Seven quantum particles joined as a network of 11 bonds: bounds from springs

Seven distinguishable particles of mass 1, except that number 3 has mass 10, move in the two-dimensional continuum at zero total momentum. They are bonded along 12, 13, 16, 23, 24, 26, 34, 35, 45, 56, 67, and H = Σpᵢ²/2mᵢ + Σ_bonds v(r), with ħ = 1. Bound the ground-state energy E for v = √r and v = r⁶.

Bounds are rounded outwards (lower ones down, upper ones up), and the constants in their formulas in the safe direction. Percentages come from the printed numbers.

If the kinetic energy is at least Σap², with each p conjugate to its bond, then E is at least the sum of the lowest levels e(a) of ap² + v. The naive split divides each particle's 1/2m equally among its bonds. Any springs kr²/2 on the bonds give a split that wastes nothing: if their ground state has ⟨r²⟩ = D on a bond, then a = kD²/2 and p = Σₗ⟨rₗ·r⟩pₗ/⟨r²⟩ (optimized Hall–Post). In the tables D, a and e are rounded down in turn, and sums count each bond of a row. For k = 1 the normal modes' z = ω² solve 10z⁶ − 184z⁵ + 1318z⁴ − 4645z³ + 8348z² − 7058z + 2080 = 0, and are 0.6040, 1.556, 2.406, 3.436, 4.690, 5.709, so Σω = ΣD ≈ 9.984.
bonds | naive a | D | a
12 | 1/6 + 1/8 = 7/24 | 0.96079 | 0.46155
13 | 1/6 + 1/80 = 43/240 | 0.71323 | 0.25434
16 | 1/6 + 1/8 = 7/24 | 0.99270 | 0.49272
23 | 1/8 + 1/80 = 11/80 | 0.63911 | 0.20423
24 | 1/8 + 1/6 = 7/24 | 0.98709 | 0.48717
26 | 1/8 + 1/8 = 1/4 | 0.94703 | 0.44843
34 | 1/80 + 1/6 = 43/240 | 0.69593 | 0.24215
35 | 1/80 + 1/6 = 43/240 | 0.70626 | 0.24940
45 | 1/6 + 1/6 = 1/3 | 1.02200 | 0.52224
56 | 1/6 + 1/8 = 7/24 | 1.02205 | 0.52229
67 | 1/8 + 1/2 = 5/8 | 1.29788 | 0.84224

For v = √r, scaling gives e(a) ≥ 1.51575 a^(1/5). The best springs obey k ∝ 1/D^(3/4), solved by iteration (0.06 s) and rounded.
bond | naive e | e at k = 1 | tuned k | D | a | e
12 | 1.184 | 1.2985 | 0.71 | 1.10291 | 0.43182 | 1.2814
13 | 1.074 | 1.1526 | 0.91 | 0.78774 | 0.28234 | 1.1770
16 | 1.184 | 1.3156 | 0.67 | 1.18684 | 0.47187 | 1.3043
23 | 1.019 | 1.1031 | 1 | 0.69514 | 0.24160 | 1.1408
24 | 1.184 | 1.3126 | 0.69 | 1.13297 | 0.44284 | 1.2878
26 | 1.148 | 1.2911 | 0.7 | 1.12655 | 0.44419 | 1.2886
34 | 1.074 | 1.1414 | 0.93 | 0.76735 | 0.27380 | 1.1698
35 | 1.074 | 1.1481 | 0.91 | 0.78788 | 0.28244 | 1.1770
45 | 1.216 | 1.3310 | 0.67 | 1.19045 | 0.47475 | 1.3059
56 | 1.184 | 1.3310 | 0.65 | 1.22950 | 0.49129 | 1.3149
67 | 1.379 | 1.4645 | 0.48 | 1.84502 | 0.81698 | 1.4556
Summing over bonds gives E ≥ 12.720 (naive), 13.8895 (k = 1) and 13.9031 (tuned k). Parabolas α + 0.51 kr²/2 that touch v lie above it, so envelope theory gives Σα + Σω ≤ 9.079 + 8.474 × √0.51, and E ≤ 15.131. A Gaussian with variances sD has ⟨H⟩ ≤ 2.1185/s + 11.994 s^(1/4), so E ≤ 13.987 at s = 0.757. Write it as exp(−ρ²/4s). Any function of this hyperradius ρ sees at most −0.70617∇² + 6.5471 √ρ in 12 dimensions, the operator that reproduces those terms, so E ≤ 13.968.
Thus 13.9031 ≤ E ≤ 13.968. Relative to the best upper bound, the three splits fall short by 8.9%, 0.56% and 0.46%, and the envelope misses by 8.3%. Tuning the springs closes 17% of the gap left at k = 1.

For v = r⁶, scaling gives e(a) ≥ 2.60938 a^(3/4). The best springs obey k ∝ D², solved by iteration (0.05 s) and rounded.
bond | naive e | e at k = 1 | tuned k | D | a | e
12 | 1.035 | 1.4611 | 0.77 | 1.1527 | 0.5115 | 1.5782
13 | 0.718 | 0.9345 | 0.5 | 0.9260 | 0.2143 | 0.8218
16 | 1.035 | 1.5345 | 0.78 | 1.1539 | 0.5192 | 1.5960
23 | 0.589 | 0.7927 | 0.42 | 0.8469 | 0.1506 | 0.6308
24 | 1.035 | 1.5215 | 0.8 | 1.1773 | 0.5544 | 1.6765
26 | 0.922 | 1.4299 | 0.72 | 1.1107 | 0.4441 | 1.4195
34 | 0.718 | 0.9007 | 0.47 | 0.9054 | 0.1926 | 0.7586
35 | 0.718 | 0.9208 | 0.48 | 0.9120 | 0.1996 | 0.7792
45 | 1.144 | 1.6030 | 0.83 | 1.1975 | 0.5951 | 1.7679
56 | 1.035 | 1.6031 | 0.81 | 1.1775 | 0.5615 | 1.6925
67 | 1.834 | 2.2941 | 1 | 1.3126 | 0.8614 | 2.3331
Summing over bonds gives E ≥ 10.783 (naive), 14.9959 (k = 1) and 15.0541 (tuned k). Parabolas α + 3.21 kr²/2 that touch v lie below it, so envelope theory gives Σα + Σω ≥ −5.054 + 8.471 × √3.21, and E ≥ 10.123. A Gaussian with variances sD has ⟨H⟩ ≤ 2.1180/s + 700.11 s³, so E ≤ 15.848 at s = 0.178. Functions of its hyperradius see at most −0.70600∇² + 0.26046 ρ⁶ in 12 dimensions, so E ≤ 15.580.
Thus 15.0541 ≤ E ≤ 15.580. Relative to the best upper bound, the three splits fall short by 31%, 3.7% and 3.4%, and the envelope misses by 35%. Tuning the springs closes 10% of the gap left at k = 1.